Density-matrix bounds for thionyl chloride (SOCl₂) along its umbrella motion at S, (6e, 6o)

The model geometry is Cs, with these bond lengths in Å: each S–Cl 2.12; S–O 1.45. Angles: Cl1–S–Cl2 97°, Cl1–S–O 108°. The three bonds of S make equal angles θ with a plane through it, and are tilted rigidly, at fixed azimuths, to θ = 0°, 10°, 15°, 20°, 25°, 30° and 40°. At each point H is the Coulomb Hamiltonian of 6 electrons in the 6 natural orbitals of a ¹A′ CASSCF/cc-pVDZ solution, with 26 inner orbitals (16 a′, 10 a″) kept full. This finite model is defined by its integrals in double precision, and its lower bounds say nothing about the continuum.

Orbitals at 25° (Cs labels; main atomic weights; outer means beyond the valence shells):
1 (a′): σ(S–O); O 2p 66%, S 3p 29%
2 (a′): on O; O 2p 84%
3 (a″): π(S–O); O 2p 82%, S 3p 9%
4 (a″): mixed; S 3p 37%, Cl 3p 14%, non-valence 33%
5 (a′): partly outer
6 (a′): σ*(S–O); S 3p 41%, O 2p 23%, non-valence 18%

E(θ) is H's lowest singlet eigenvalue, in millihartree (mEh) from −1391.314 hartree. The correlation energy will mean its depth below the restricted Hartree–Fock solution of H that is reached from Φ, the closed-shell determinant of these orbitals with most weight in that state. How do the lower bounds hold up along this path, and do MP2 or coupled cluster fall below them?

Energy bounds are rounded outwards (lower ones down, upper ones up), and MP2, CCSD and CCSD(T) energies towards E. The bounds' gaps, and the percentages that follow, come from the printed numbers.

⟨H⟩ is linear in the one- and two-electron density matrices (the moments), so its minimum under conditions that every state obeys is a lower bound, here certified in interval arithmetic. The minimizing moments are called the optimum. With annihilators a, occupations n = a†a and their total N, ⟨B†B⟩ ≥ 0 for any linear combination B of monomials aa (D), a†a† (Q) or a†a (G). For aaa (T1) or a†aa (T2), the three-electron terms cancel in ⟨B†B + BB†⟩ ≥ 0. The moments are spin-invariant, and obey the sum rules ⟨X(N − 6)⟩ = ⟨XS_z⟩ = 0 for X = 1 or a†a.

Full CI gives the trial state Ψ (¹A′), which is numerically exact, so the gaps below are the lower bounds' own slack.
θ | natural occupations | weight of Φ | correlation energy | E ≤
0° | 1.97 1.96 1.93 0.07 0.04 0.03 | 0.94 | 133 | 3.280
10° | 1.97 1.96 1.95 0.05 0.04 0.03 | 0.95 | 121 | −65.892
15° | 1.97 1.96 1.96 0.04 0.04 0.03 | 0.95 | 119 | −94.072
20° | 1.97 1.96 1.96 0.04 0.04 0.03 | 0.95 | 117 | −111.411
25° | 1.97 1.97 1.96 0.04 0.03 0.03 | 0.95 | 116 | −116.144
30° | 1.97 1.97 1.96 0.04 0.03 0.03 | 0.95 | 115 | −105.949
40° | 1.97 1.96 1.96 0.04 0.04 0.03 | 0.95 | 115 | −22.059

Lower bounds, with each gap as a share of the correlation energy:
θ | DQ | DQG | DQG+T1 | DQG+T1+T2
0° | −705 (533%) | −0.76 (3.0%) | −0.02 (2.5%) | 2.620 (0.50%)
10° | −715 (536%) | −69.28 (2.8%) | −68.58 (2.2%) | −66.437 (0.45%)
15° | −732 (536%) | −97.20 (2.6%) | −96.60 (2.1%) | −94.589 (0.43%)
20° | −742 (539%) | −114.38 (2.5%) | −113.84 (2.1%) | −111.910 (0.43%)
25° | −742 (540%) | −119.02 (2.5%) | −118.50 (2.0%) | −116.631 (0.42%)
30° | −728 (541%) | −108.79 (2.5%) | −108.28 (2.0%) | −106.430 (0.42%)
40° | −644 (541%) | −25.01 (2.6%) | −24.47 (2.1%) | −22.547 (0.42%)
mean seconds | 0.02 | 0.05 | 0.08 | 0.4

Next is the DQG optimum, uncertified. An eigenvalue is the least value of a condition's mean square over B with coefficients of norm 1 (– if above −10⁻⁵).
θ | DQG gap | largest difference from Ψ's occupations | T1 eigenvalue | T2 eigenvalue | gap closed by T1
0° | 4.04 | 0.0076 | −0.0029 | −0.0047 | 18%
10° | 3.388 | 0.0043 | −0.0033 | −0.0048 | 21%
15° | 3.128 | 0.0032 | −0.0032 | −0.0045 | 19%
20° | 2.969 | 0.0027 | −0.0031 | −0.0042 | 18%
25° | 2.876 | 0.0027 | −0.0030 | −0.0040 | 18%
30° | 2.841 | 0.0028 | −0.0030 | −0.0040 | 18%
40° | 2.951 | 0.0031 | −0.0031 | −0.0043 | 18%

At 0°, where the DQG gap is largest in mEh, Ψ has the leading weights |222000⟩ 0.936, |220200⟩ 0.019, |211110⟩ 0.013 (digits are occupations of that point's natural orbitals, in order). The DQG optimum violates T2, for example on orbitals 2 [in-plane π(S–O)], 3 [π(S–O)], 4 [π*(S–O)] and 5 [mixed]. Take B₁ = a†₅↓a₄↓a₄↑ and B₂ = a†₂↑a₄↑a₃↑ (braces are anticommutators).
rounded mean of | Ψ | DQG
{B₁†, B₁} = n₄↑n₄↓(1−n₅↓) + (1−n₄↑)(1−n₄↓)n₅↓ = n₅↓ + n₄↑n₄↓ − n₄↑n₅↓ − n₄↓n₅↓ | 0.0300 | 0.0345
{B₂†, B₂} = (1−n₂↑)n₃↑n₄↑ + n₂↑(1−n₃↑)(1−n₄↑) | 0.0016 | 0.0004
{B₁†, B₂} = −[n₄↑ + (1−n₄↑)]a†₂↑a†₄↓a₅↓a₃↑ = −a†₂↑a†₄↓a₅↓a₃↑ | −0.0044 | −0.0063
In the last column the cross term's size exceeds the Cauchy–Schwarz limit √(0.0345×0.0004) = 0.0037. For B = B₁ + 4B₂, ⟨B†B + BB†⟩ = 0.0345 + 16×0.0004 − 8×0.0063 = −0.0095, against 0.0204 in Ψ. Alone, this 2×2 block gives E ≥ −0.72, closing 1.0% of the gap.

That optimum also violates T1, for example on orbitals 3 [π(S–O)] and 4 [π*(S–O)]. For B = a₄↓a₄↑a₃↑, {B†, B} = n₃↑n₄↑n₄↓ + (1−n₃↑)(1−n₄↑)(1−n₄↓) = 1 − n₃↑ − n₄↑ − n₄↓ + n₃↑n₄↑ + n₃↑n₄↓ + n₄↑n₄↓ has the mean 0.0007 in Ψ, but −0.0008 in that optimum. Alone, this inequality gives E ≥ −0.73, closing 0.7% of the gap.

At 25°, Ψ has the leading weights |222000⟩ 0.952, |211110⟩ 0.011, |121101⟩ 0.0086. The DQG optimum violates T1, for example on orbitals 1 [σ(S–O)], 2 [on O], 5 [partly outer] and 6 [σ*(S–O)]. Take B₁ = a₆↓a₂↑a₁↑ and B₂ = a₅↑a₂↓a₂↑.
rounded mean of | Ψ | DQG
{B₁†, B₁} = n₁↑n₂↑n₆↓ + (1−n₁↑)(1−n₂↑)(1−n₆↓) = 1 − n₁↑ − n₂↑ − n₆↓ + n₁↑n₂↑ + n₁↑n₆↓ + n₂↑n₆↓ | 0.0071 | 0.0069
{B₂†, B₂} = n₂↑n₂↓n₅↑ + (1−n₂↑)(1−n₂↓)(1−n₅↑) | 0.0006 | −0.0001
{B₁†, B₂} = −[n₂↑ + (1−n₂↑)]a†₁↑a†₆↓a₅↑a₂↓ = −a†₁↑a†₆↓a₅↑a₂↓ | 0.0009 | 0.0027
The last column's −0.0001 for B₂ is already impossible, and the cross term makes it worse. For B = B₁ − 2B₂, ⟨B†B + BB†⟩ = 0.0069 − 4×0.0001 − 4×0.0027 = −0.0043, against 0.0059 in Ψ. Alone, this 2×2 block gives E ≥ −118.98, closing 1.4% of the gap.

That optimum also violates T2, for example on orbitals 1 [σ(S–O)], 2 [on O], 5 [partly outer] and 6 [σ*(S–O)]. Take B₁ = a†₆↓a₆↑a₂↓ and B₂ = a†₅↑a₆↑a₁↑.
rounded mean of | Ψ | DQG
{B₁†, B₁} = n₂↓n₆↑(1−n₆↓) + (1−n₂↓)(1−n₆↑)n₆↓ = n₆↓ + n₂↓n₆↑ − n₂↓n₆↓ − n₆↑n₆↓ | 0.0076 | 0.0071
{B₂†, B₂} = n₁↑(1−n₅↑)n₆↑ + (1−n₁↑)n₅↑(1−n₆↑) | 0.0013 | 0.0002
{B₁†, B₂} = −[n₆↑ + (1−n₆↑)]a†₂↓a†₅↑a₆↓a₁↑ = −a†₂↓a†₅↑a₆↓a₁↑ | 0.0009 | 0.0027
In the last column the cross term's size exceeds the Cauchy–Schwarz limit √(0.0071×0.0002) = 0.0012. For B = B₁ − 2B₂, ⟨B†B + BB†⟩ = 0.0071 + 4×0.0002 − 4×0.0027 = −0.0029, against 0.0092 in Ψ. Alone, this 2×2 block gives E ≥ −119.00, closing 0.7% of the gap.

At 40°, Ψ has the leading weights |222000⟩ 0.950, |211110⟩ 0.012, |220200⟩ 0.0087. The DQG optimum violates T2, for example on orbitals 1 [σ(S–O)], 2 [mixed] and 5, 6 [σ*(S–O)]. Take B₁ = a†₁↓a₂↑a₁↑ and B₂ = a†₅↓a₆↑a₁↑.
rounded mean of | Ψ | DQG
{B₁†, B₁} = n₁↑(1−n₁↓)n₂↑ + (1−n₁↑)n₁↓(1−n₂↑) = n₁↓ − n₁↑n₁↓ + n₁↑n₂↑ − n₁↓n₂↑ | 0.0070 | 0.0074
{B₂†, B₂} = n₁↑(1−n₅↓)n₆↑ + (1−n₁↑)n₅↓(1−n₆↑) | 0.0008 | −0.0002
{B₁†, B₂} = [n₁↑ + (1−n₁↑)]a†₂↑a†₅↓a₆↑a₁↓ = a†₂↑a†₅↓a₆↑a₁↓ | −0.0009 | −0.0029
The last column's −0.0002 for B₂ is already impossible, and the cross term makes it worse. For B = B₁ + 2B₂, ⟨B†B + BB†⟩ = 0.0074 − 4×0.0002 − 4×0.0029 = −0.0050, against 0.0066 in Ψ. Alone, this 2×2 block, the better of two tried, gives E ≥ −24.97, closing 1.4% of the gap.

MP2, CCSD (iterated from the CISD amplitudes) and CCSD(T) are floating-point values for the same H, on the restricted Hartree–Fock solution that Φ relaxes to. A value below a lower bound is marked with the first rung that shows it. Unmarked values lie above E.
θ | HOMO–LUMO gap (hartree) | MP2 | CCSD | CCSD(T)
0° | 0.76 | −4.9 < DQG | 5.4 | 4.83
10° | 0.88 | −70.8 < DQG | −64.15 | −64.84
15° | 0.95 | −98.5 < DQG | −92.48 | −93.09
20° | 1.02 | −115.5 < DQG | −109.92 | −110.47
25° | 1.01 | −120.0 < DQG | −114.70 | −115.23
30° | 1.00 | −109.7 < DQG | −104.51 | −105.05
40° | 0.96 | −25.6 < DQG | −20.50 | −21.15
MP2 is below this H's exact energy at 0°, 10°, 15°, 20°, 25°, 30° and 40°, at 0° by at least 2.620 − (−4.9) = 7.52 mEh (5.7% of the correlation energy).

One point's lower bound and another's upper bound enclose E(0°) − E(25°), which the trial energies put at 119.424.
conditions | at least | at most | width over that
DQG | −0.76 − (−116.144) = 115.384 | 3.280 − (−119.02) = 122.3 | 5.8%
DQG+T1 | −0.02 − (−116.144) = 116.124 | 3.280 − (−118.50) = 121.78 | 4.7%
DQG+T1+T2 | 2.620 − (−116.144) = 118.764 | 3.280 − (−116.631) = 119.911 | 0.96%
DQG proves that 25° is the lowest of these points in this orbital space, whereas DQ cannot rule out 0°, 10°, 15°, 20°, 30° or 40°.